An electron in a nanocrystal of tetrahedral symmetry with 26 facets

In nm, the crystal is cut out by x ≤ 5, x + y ≤ 7, x + y − z ≤ 9 and x + y + z ≤ 10, with their images under permutations of x, y and z and changes of two signs. Bound the lowest eigenvalue λ of the continuum −∇² with hard walls, and the confinement energy 38.1λ/m meV for an effective mass of m = 0.067 electron masses.

Bounds are rounded outwards (lower ones down, upper ones up). Gaps, percentages and energies in meV come from the printed bounds.

facet | copies | corners | area | distance from (0, 0, 0) | copies×area/distance
x = 5 | 6 | (5, −2, −2), (5, 2, −2), (5, 2, 2), (5, −2, 2) | 16 | 5 | 96/5
x + y = 7 | 12 | (5, 2, −2), (2, 5, −2), (2, 5, 2), (3, 4, 3), (4, 3, 3), (5, 2, 2) | 14√2 | 7√2/2 | 48
x + y − z = 9 | 4 | (2, 2, −5), (2, 5, −2), (5, 2, −2) | 9√3/2 | 3√3 | 6
x + y + z = 10 | 4 | (4, 3, 3), (3, 4, 3), (3, 3, 4) | √3/2 | 10√3/3 | 3/5

The volume is 160 + 392 + 54 + 20/3 = 1838/3, and a ball of that volume has a lower level (Faber–Krahn), so λ ≥ 0.3555. A trial state that is constant on scaled copies of the surface gives λ ≤ π²Σ(area/distance)/(3×volume) ≈ π²×73.800/(3×612.67), at most 0.3963.

The section at height z or −z has the area S = 82 for 0 ≤ z ≤ 2, 122 − 18z − z² for 2 ≤ z ≤ 3, 155 − 38z + 2z² for 3 ≤ z ≤ 4 and 171 − 46z + 3z² for 4 ≤ z ≤ 5. By Faber–Krahn in the plane it costs at least V = (2.4048255…)²π/S, so the lowest level of −f″ + Vf is a lower bound. With each slab's least V, integrate −f″ + Vf = 0.337f downwards from f(5) = 0:

down to z | largest S | V ≥ | −f′/f
4.75 | 20.19 | 0.899 | 4.05
4.5 | 24.75 | 0.734 | 2.07
4.25 | 29.69 | 0.611 | 1.41
4 | 35.00 | 0.519 | 1.08
3.75 | 40.63 | 0.447 | 0.871
3.5 | 46.50 | 0.390 | 0.726
3.25 | 52.63 | 0.345 | 0.616
3 | 59.00 | 0.307 | 0.528
2.75 | 64.94 | 0.279 | 0.453
2.5 | 70.75 | 0.256 | 0.389
2.25 | 76.44 | 0.237 | 0.331
2 | 82.00 | 0.221 | 0.279
1.75 | 82.00 | 0.221 | 0.234
1.5 | 82.00 | 0.221 | 0.193
1.25 | 82.00 | 0.221 | 0.157
1 | 82.00 | 0.221 | 0.123
0.75 | 82.00 | 0.221 | 0.091
0.5 | 82.00 | 0.221 | 0.060
0.25 | 82.00 | 0.221 | 0.031
0 | 82.00 | 0.221 | 0.0019

With no node and f still growing at the middle, λ ≥ 0.337. Among states even under x ↔ y and x ↔ −y, Liu's Crouzeix–Raviart bound (11400 faces) puts the first two levels above 0.337 and 0.641. Given the second, Lehmann–Goerisch turns each Ritz upper bound into a lower one, here with polynomials on 94 tetrahedra:

degree | functions | lower | upper | gap/upper | time
2 | 122 | 0.353 | 0.372 | 5.1% | 20 ms
3 | 415 | 0.36284 | 0.36351 | 0.18% | 40 ms
4 | 988 | 0.36314 | 0.36332 | 0.050% | 0.1 s
6 | 3350 | 0.363240 | 0.363267 | 0.0074% | 0.6 s

With 0.363240 ≤ λ ≤ 0.363267, the energy is 206.558 to 206.575 meV, of which Faber–Krahn proves 98% and the slices 93%. The lowest level that is odd under x ↔ y lies in [0.74149, 0.74226], by the same method, so it is 215.07 to 215.54 meV higher.